The saturation field of the Hubbard model on the square-kagome lattice

Spin-½ electrons move on an infinite two-dimensional lattice with sites A, B, C, D, E and F in each cell. Each cell's bonds, with the far end's cell offset in brackets, are of two types:
  α: A–B, A–C, B–D, C–D
  β: A–E, A–F, B–E, C–F, E–C(1,0), E–D(1,0), F–B(0,1), F–D(0,1)
Each site has four bonds.

  H = −Σ_bonds t T_ij + Σ_sites U d_i,

with T_ij = Σ_σ (c†_iσ c_jσ + h.c.), n_i = n_i↑ + n_i↓ and d_i = n_i↑ n_i↓. Here t = 1 and U = 3. There is n = 1 electron per site. A field adds −ω times the total Sᶻ. What is the least ω = ω_c at which the state with all spins up is a ground state?

Bounds are rounded outwards (lower ones down, upper ones up), and Lanczos's values of Δ up; a tiny safety margin can shift even round values. Percentages come from the printed bounds.

A lower bound on ω_c. The polarized state cannot hop, and is an eigenstate of H with energy 0 per site. If one flipped spin changes H by Δ, a dilute gas of them wins for ω < −Δ. Apply S⁻_A − S⁻_B − S⁻_C + S⁻_D, summed over the cells R with phase exp(ik·R) at k = (0, 0). Lanczos's recursion from this state has the diagonal elements 0, 3, 3, 3, 3 and squared couplings 12, 38/3, 388/57, 30573/3686. Two vectors give Δ = 1.5 − √(2.25 + 12) ≤ −2.2749, and further ones −3.0417, −3.2119 and −3.2657.
A larger basis has every configuration, up to translation, that H reaches in a few steps from a flip within one site. At k = (0, 0) the proved bounds are:
steps | configurations | ω_c is at least
1 | 30 | 2.4494
2 | 74 | 3.1930
3 | 142 | 3.2696
4 | 246 | 3.2988
6 | 502 | 3.3150
8 | 862 | 3.3168
The flip can also fall apart. A hole at k = (0, 0) changes H by at most −2.0000, and a distant down electron at k = (0, 0) by at most −1.0000, so ω_c ≥ 3, which is no better.

An upper bound. Spread the terms of one cell of H − ωSᶻ − μ Σ n_i over equivalent places in a cluster operator h, or in several (I, II, …). The whole is then a positive sum of symmetric copies of these, so if all spins up is lowest in each, it is an exact ground state. The table has the least ω for which this was proved, with each type of term's total shared equally and with the shares optimized. In equal sharing, each of several clusters counts once for every symmetric copy that it has per cell. The equivalent sites are A ~ B ~ C ~ D and E ~ F. Sites are named by position, so B10 is site B of cell (1,0).
row | sites | bonds | equal weights | optimized | excess over 3.3168 | seconds
(a) | A00 B00; A00 E00 | 1α; 1β | 6.640 | 6.640 | 100% | <0.1
(b) | A00 B00 E00 | 1α 2β | 4.271 | 4.271 | 29% | <0.1
(c) | A00 B00 C00 E00 | 2α 2β | 5.565 | 4.265 | 29% | 0.2
(d) | A00 B00 C00 D00 E00 | 4α 2β | 6.401 | 4.261 | 28% | 0.3
(e) | A00 B00 C00 E00 F00 | 2α 4β | 4.818 | 3.933 | 19% | 0.3
(f) | A00 B00 C00 D00 E00 F00 | 4α 4β | 5.256 | 3.926 | 18% | 0.8
(g) | E01 F10 A11 B11 C11 D11 E11 | 4α 6β | 4.277 | 3.789 | 14% | 2

Row (a), with sites numbered from 1 as listed, has bonds α 12 in I and β 12 in II. At ω = 6.64 and μ = 0.682, take
  h on I = −4 T_12 + 6(d_1 + d_2)/2 − 1.364(n_1 + n_2)/2 − 13.28(Sᶻ_1 + Sᶻ_2)/2.
  h on II = −8 T_12 + 6 d_1 + 6 d_2 − 1.364 n_1 − 1.364 n_2 − 13.28 Sᶻ_1 − 13.28 Sᶻ_2.
All spins up has −8.004 and −16.008. With Sᶻ lower by ½, 1, 3/2, … the lowest levels exceed that by about 0.002, 0.0006, 6.64, 13.28 on I; 0.004, 0.001, 13.28, 26.56 on II. So ω_c ≤ 6.64.

Row (b) has bonds α 12, β 13 23. At ω = 4.28 and μ = 0.748, take
  h = −4 T_12 − 8(T_13 + T_23)/2 + 12(d_1 + d_2)/2 + 6 d_3 − 2.992(n_1 + n_2)/2 − 1.496 n_3 − 17.12(Sᶻ_1 + Sᶻ_2)/2 − 8.56 Sᶻ_3.
All spins up has −17.328. The levels exceed that by about 0.78, 0.02, 0.03, 8.58, 17.90, 25.68. So ω_c ≤ 4.28. The table's 4.271 has a separate certificate, not shown, with less rounded coefficients.

Row (e) has bonds α 12 13, β 14 15 24 35. At ω = 3.94 and μ = 0.733, take
  h = −4(T_12 + T_13)/2 − 4.419(T_14 + T_15)/2 − 3.581(T_24 + T_35)/2 + 8.34 d_1 + 3.66(d_2 + d_3)/2 + 6(d_4 + d_5)/2 − 2.779 n_1 − 0.153(n_2 + n_3)/2 − 1.466(n_4 + n_5)/2 − 8.169 Sᶻ_1 − 7.591(Sᶻ_2 + Sᶻ_3)/2 − 7.88(Sᶻ_4 + Sᶻ_5)/2.
All spins up has −16.218. The levels exceed that by about 0.26, 0.008, 0.01, 0.22, 0.73, 3.93, 7.48, 11.06, 18.84, 23.64. So ω_c ≤ 3.94. The table's 3.933 has a separate certificate.

Row (g) is best, and equal weights reach only 4.271. Result: 3.3168 ≤ ω_c ≤ 3.789. So no larger complex can lie more than 0.4722 per flip below the best of the trial states. The upper bound comes from row (g), by a separate certificate that is not shown.